Ising model on the honeycomb lattice, with J₁ and J₄

The infinite honeycomb lattice consists of the integer points (x, y) with x − y not divisible by 3, with metric R² = x² + xy + y². Each site has a spin σ = ±1, and H = Σ J σᵢσⱼ, counting each pair once, with couplings labelled by symmetry class.

class | R² | example | pairs per site
1 | 1 | (1,0) to (0,1) | 3/2
4 | 7 | (−2,0) to (0,1) | 3

Bound the ground-state energy per site, E₀, for (J₁, J₄) = (−3, 1), (4, −1), (1, −1) and (−1, 1).

With spatial averages C = ⟨σᵢσⱼ⟩, the energy per site is E = (3/2)J₁C₁ + 3J₄C₄. An inequality that holds in every state of a small cluster can be averaged over all the cluster's symmetry images. That makes it a linear constraint on these moments in any configuration, periodic or not. Below, a, b, c, … are the values on a cluster's sites, in order, and brackets give the classes of their pairs. Each step adds a constraint that the last optimum violates, and minimizes E again. The steps were picked from a wider search, with the final certificate known.

For (−3, 1), E = −(9/2)C₁ + 3C₄. Term by term, E ≥ −15/2 at the moments (C₁, C₄) = (1, −1).
On the parallelogram a (2,0), b (1,0), c (0,1), d (−1,1) [ab, bc, cd in class 1; da in 4], one of a = b, b = c, c = d, d ≠ a must fail. Their failure rates obey 3(1 − C₁)/2 + (1 + C₄)/2 ≥ 1, or L₁ = 2 − 3C₁ + C₄ ≥ 0. It was −2 at the last optimum; now linear programming gives E ≥ −9/2 at (1/3, −1).
On the 4-site cluster a (1,0), b (2,0), c (−1,1), d (0,−2) [ab in 1; bc, cd, da in 4], one of a = b, b ≠ c, c ≠ d, d ≠ a must fail. Their failure rates obey (1 − C₁)/2 + 3(1 + C₄)/2 ≥ 1, or L₂ = 2 − C₁ + 3C₄ ≥ 0. It was −4/3; now E ≥ −15/4 at (1/2, −1/2).
On a (0,−1), b (1,−1), c (−1,0), d (1,0), e (2,0), f (−1,1), g (0,1), k (0,2), add these lines, whose means follow the arrows:
  −3(bd + de + fg + gk) − 4(ab + ac + cf) → −24C₁
  6(ae + ck) + 4(bk + ef) → 20C₄
  4(af + bc) − (bg + df) − 3(dk + eg) → 0, in a further class 2, with R² = 3
  4ek − 2(ag + cd) → 0, in a further class 3, with R² = 4
Over 2⁸ states the least sum is −20, so L₃ = 5 − 6C₁ + 5C₄ ≥ 0. It was −1/2; now E ≥ −7/2 at (5/9, −1/3).
The certificate is E + 7/2 = (1/2)L₁ + (1/2)L₃, in which no term is negative. From above, a search of periodic cells suggests σ = −1 only where x + y ≡ 0, 1, 2 mod 6 (12-site cell). Per cell 4 of 18 and 24 of 36 pairs are antiparallel, which matches the optimum, so E₀ = −7/2.
Relative to the ordering energy (a uniformly random configuration’s energy minus this one’s), 7/2, the gap went 114%, 29%, 7.1%, 0, and dropping one constraint reopens it to 11% (L₁) or 7.1% (L₃). For general couplings the multipliers are (−5J₁ − 12J₄)/6 on L₁ and (J₁ + 6J₄)/6 on L₃. Varying J₄ alone, the proof holds for 1/2 ≤ J₄ ≤ 5/4. Below 1/2 the structure is beaten by σ = +1 everywhere, with moments (1, 1).

For (4, −1), E = 6C₁ − 3C₄. With L₁ to L₃, E ≥ −9 at (−1, 1).
On the parallelogram a (2,0), b (−1,1), c (0,1), d (1,0) [bc, cd, da in 1; ab in 4], one of a = b, b ≠ c, c ≠ d, d ≠ a must fail. Their failure rates obey (1 − C₄)/2 + 3(1 + C₁)/2 ≥ 1, or L₄ = 2 + 3C₁ − C₄ ≥ 0. It was −2; now E ≥ −5 at (−1/3, 1).
On a (1,0), b (0,−2), c (−1,1), d (2,0) [da in 1; ab, bc, cd in 4], one of a = b, b = c, c = d, d ≠ a must fail. Their failure rates obey 3(1 − C₄)/2 + (1 + C₁)/2 ≥ 1, or L₅ = 2 + C₁ − 3C₄ ≥ 0. It was −4/3; now E ≥ −9/2 at (−1/2, 1/2).
On the sites of L₃, add:
  4(ab + ac + cf) + 3(bd + de + fg + gk) → 24C₁
  −4(bk + ef) − 6(ae + ck) → −20C₄
  4(af + bc) − (bg + df) − 3(dk + eg) → 0, in class 2
  2(ag + cd) − 4ek → 0, in class 3
Over 2⁸ states the least sum is −20, so L₆ = 5 + 6C₁ − 5C₄ ≥ 0. It was −1/2; now E ≥ −13/3 at (−5/9, 1/3).
The certificate is E + 13/3 = (4/3)L₄ + (1/3)L₆. Take σ = −1 only at (0,−1), (2,0), (−1,1), (0,1), (1,2), (1,3), with periods (3,−3), (3,3) (12-site cell). Per cell 14 of 18 and 12 of 36 pairs are antiparallel, which matches the optimum, so E₀ = −13/3.
Relative to the ordering energy, 13/3, the gap went 108%, 15%, 3.8%, 0, and dropping one constraint reopens it to 25% (L₄) or 3.8% (L₆). As C₁ = −5/9 + (5/9)L₄ − (1/9)L₆, any configuration within ε of E₀ has −5/9 − (1/3)ε ≤ C₁ ≤ −5/9 + (5/12)ε.

For (1, −1), E = (3/2)C₁ − 3C₄. With L₁ to L₆, E ≥ −57/26 at (−5/13, 7/13).
On a (0,−1), b (3,−1), c (−1,0), d (2,0), e (−1,1), f (0,1), g (0,2), k (1,2), add:
  2(ce + ef + fg) + ac + bd + gk → 9C₁
  −(bf + bk + cg) − 2(ad + de + ek) → −9C₄
  3ae − 3df → 0, in class 2
  2af − 2dg → 0, in class 3
  ag − bg → 0, in a further class 5, with R² = 9
  be − ck → 0, in a further class 6, with R² = 12
  bc − ak → 0, in a further class 7, with R² = 13
Over 2⁸ states the least sum is −8, so L₇ = 8 + 9C₁ − 9C₄ ≥ 0. It was −4/13; now E ≥ −13/6 at (−1/3, 5/9).
The certificate is E + 13/6 = (3/4)L₅ + (1/12)L₇. Take σ = −1 only where x − y ≡ 1, 5 mod 9 (6-site cell). Per cell 6 of 9 and 4 of 18 pairs are antiparallel, which matches the optimum, so E₀ = −13/6.
Relative to the ordering energy, 13/6, the gap went 1.2%, 0, and dropping one constraint reopens it to 31% (L₅) or 1.2% (L₇). The simpler choice of σ = +1 everywhere has moments (1, 1), so the certificate's nonzero term is L₇ = 8, and it lies (1/12)·8 = 2/3 above the lower bound.

For (−1, 1), E = −(3/2)C₁ + 3C₄. With L₁ to L₇, E ≥ −57/26 at (5/13, −7/13).
On the sites of L₇, add:
  −(ac + bd + gk) − 2(ce + ef + fg) → −9C₁
  2(ad + de + ek) + bf + bk + cg → 9C₄
  3ae − 3df → 0, in class 2
  2dg − 2af → 0, in class 3
  ag − bg → 0, in class 5
  be − ck → 0, in class 6
  ak − bc → 0, in class 7
Over 2⁸ states the least sum is −8, so L₈ = 8 − 9C₁ + 9C₄ ≥ 0. It was −4/13; now E ≥ −13/6 at (1/3, −5/9).
The certificate is E + 13/6 = (3/4)L₂ + (1/12)L₈. Take σ = −1 only where x − y ≡ 1, 2, 4 mod 9 (6-site cell). Per cell 3 of 9 and 14 of 18 pairs are antiparallel, which matches the optimum, so E₀ = −13/6.
Relative to the ordering energy, 13/6, the gap went 1.2%, 0, and dropping one constraint reopens it to 31% (L₂) or 1.2% (L₈). For general couplings the multipliers are (3J₁ + 6J₄)/4 on L₂ and (−3J₁ − 2J₄)/12 on L₈. Varying J₄ alone, the proof holds for 1/2 ≤ J₄ ≤ 3/2. Below 1/2 the structure is beaten by σ = −1 only where x + y ≡ 0, 1, 2 mod 6 (12-site cell), with moments (5/9, −1/3). Above 3/2 it is beaten by σ = −1 only where x − y ≡ 1 mod 3 (2-site cell), with moments (−1, −1).

The searches whose results were kept took 0.3 s.